Exact dimer ground states of the spin-1 cross-coupled ladder

Each cell n ∈ ℤ has spins aₙ and bₙ of length 1 (ħ = 1), in that order. With Tₙ = aₙ + bₙ,

H = D + λV, D = Σₙ 0.5 Tₙ², V = Σₙ [aₙ₊₁·Tₙ + bₙ₊₁·Tₙ].

Singlets on these dimers have energy 0. Bracket the range −λ₋ ≤ λ ≤ λ₊ in which no state is lower.

Bounds are rounded outwards (lower ones down, upper ones up).

If C is a spin, or a sum of spins, outside a dimer of total spin T, and has length at most ℓ, then −r T²/2 ≤ C·T ≤ ℓ T²/2, with r = 1 for ℓ = ½ and ℓ + 1 otherwise, the triplet being the worst case. H ≥ 0 as long as each dimer's term in D pays for its terms in λV.

For λ > 0, the terms of V, grouped by dimer, obey (aₙ₊₁ + bₙ₊₁)·Tₙ ≥ −3 Tₙ²/2, so λ₊ ≥ 1/3. H is also the sum of the translates of

0.125 T₁² + 0.25 T₂² + 0.125 T₃² + λ[0.5 a₂·T₁ + 0.5 a₃·T₂ + 0.5 b₂·T₁ + 0.5 b₃·T₂],

which on a₁…b₃ first turns negative at |λ| = 0.6667 for total spin 0, 0.6250 for 1, 0.6000 for 2 and 0.8000 for 3 (and no sooner for any other), so λ₊ ≥ 0.6.

Any state with ⟨λV⟩ < 0 wins once |λ| > ⟨D⟩/|⟨V⟩|. Trial states that gained little or nothing are left out. As a product state that repeats every two cells, point a₁, b₁ up and a₂, b₂ down. Per cell this has ⟨D⟩ = 3 and ⟨V⟩ = −4, so λ₊ ≤ 3/4. The best state of a finite run, with singlets elsewhere, gives λ₊ ≤ 0.7411 on a₁…b₄ (total spin 0). Matrix-product states of bond dimension χ give λ₊ ≤ 2.9918/4.6723 ≤ 0.6404 (χ = 4), 2.9995/4.7452 ≤ 0.6322 (χ = 8), 2.9999/4.7546 ≤ 0.631 (χ = 16) and 3.0000/4.7601 ≤ 0.6303 (χ = 32). Optimally weighted clusters of up to 8 spins add nothing visible to 0.6. So 0.6 ≤ λ₊ ≤ 0.6303. The upper bound comes from the state with χ = 32, by a separate certificate that is not printed.

For λ < 0, the terms of −V, grouped by dimer, obey −(aₙ₊₁ + bₙ₊₁)·Tₙ ≥ −2 Tₙ²/2, so λ₋ ≥ 1/2. H is also the sum of the translates of

0.25 T₁² + 0.25 T₂² + λ[a₂·T₁ + b₂·T₁],

which on a₁…b₂ first turns negative at |λ| = 1.0000 for total spin 2, 1.0000 for 3 and 0.7500 for 4 (and no sooner for any other), so λ₋ ≥ 0.75.

As a product state that repeats every cell, point a₁, b₁ up. Per cell this has ⟨D⟩ = 3 and ⟨V⟩ = 4, so λ₋ ≤ 3/4. So λ₋ = 3/4 exactly.